An image state above a dielectric film

A film of thickness d = 2 and permittivity 11/9 lies on a metal, so v = 0.025/z + 0.2475Σ (−0.1)ⁿ⁻¹/(z + 2n) over n ≥ 1. In atomic units H = −½ d²/dz² + V on the continuum z > 0, with a hard wall at 0 and V = −v. Enclose E, the third level.

Bounds are rounded outwards (lower ones down, upper ones up), and coefficients so as to raise the parabola. Gaps and percentages come from the printed numbers.

Near 0, v ≈ 0.025/z + 0.1179, and far out v ≈ 0.25/z − (9/22)/z². Since V ≥ −0.25/z, the Coulomb level with two nodes, n = 3, gives E ≥ −0.25²/(2·3²) = −1/288. V is concave in z², so it lies below the parabola −0.003069 + 0.00000007041z² that touches at z = 120. Its frequency is ω = √0.00000014082, so E ≤ −0.003069 + 5.5ω ≤ −0.001005.

Some values, each from the unrounded v:
z | z·v | V | parabola
2 | 0.141 | −0.0705 | −0.00307
7 | 0.203 | −0.0290 | −0.00307
20 | 0.231 | −0.0116 | −0.00304
30 | 0.237 | −0.00790 | −0.00301
50 | 0.242 | −0.00484 | −0.00289
70 | 0.244 | −0.00349 | −0.00272
100 | 0.246 | −0.00246 | −0.00236
200 | 0.248 | −0.00124 | −2.53e-4
300 | 0.249 | −8.29e-4 | 0.00327

Temple's E ≥ ⟨H⟩ − variance/(ρ − ⟨H⟩) needs a floor ρ under all but three levels. Counting nodes in a staircase below V gives ρ = −0.00167.

Lehmann's and Ritz's bounds from z (1 + (α − 0.025)z)exp(−αz), with a geometric sequence of α chosen afresh in each row. The moments (uncertified) are Ritz's, and the variance is that of the mixture with the highest Temple bound. Gaps are relative to the binding at the best upper bound.
functions | first α | ratio | ⟨z⟩ | ⟨v⟩ | variance | lower | upper | gap/binding | seconds, given the α
3 | 0.039 | 2 | 79.7 | 0.00412 | 2.8e-7 | −0.00296 | −0.00265 | 0.11 | 0.03
4 | 0.04 | 2 | 77.1 | 0.00442 | 1.2e-7 | −0.00280 | −0.00268 | 0.044 | 0.03
5 | 0.06 | 1.5 | 65.1 | 0.00523 | 2.9e-8 | −0.002763 | −0.002736 | 0.0099 | 0.03
7 | 0.04 | 1.5 | 66.7 | 0.00511 | 6.1e-8 | −0.0027449 | −0.0027384 | 0.0024 | 0.04
10 | 0.05 | 1.3 | 66.8 | 0.00507 | 1.7e-10 | −0.00274055 | −0.00274039 | 5.8e-5 | 0.05
14 | 0.03 | 1.3 | 66.8 | 0.00507 | 3.6e-12 | −0.0027403996 | −0.0027403966 | 1.1e-6 | 0.06
19 | 0.05 | 1.2 | 66.8 | 0.00507 | 1.5e-14 | −0.002740397079 | −0.002740397067 | 4.4e-9 | 0.09

So −0.002740397079 ≤ E ≤ −0.002740397067. Half of the variance comes from z < 6.0 with three functions, and from z < 200 with 19. Relative to the binding energy, the earlier lower bound falls short of the best upper one by 27% (Coulomb). The state is bound by about 74.6 meV, 3.5 nm above the wall on average.

Varying d:
d | parabola | lower | upper
0.7 | −0.001022 | −0.0030925 | −0.0030923
1.4 | −0.001012 | −0.0028775 | −0.0028774
2 | −0.001005 | −0.0027404 | −0.0027403
2.8 | −0.000994 | −0.0025954 | −0.0025952
5.6 | −0.000961 | −0.0022545 | −0.0022544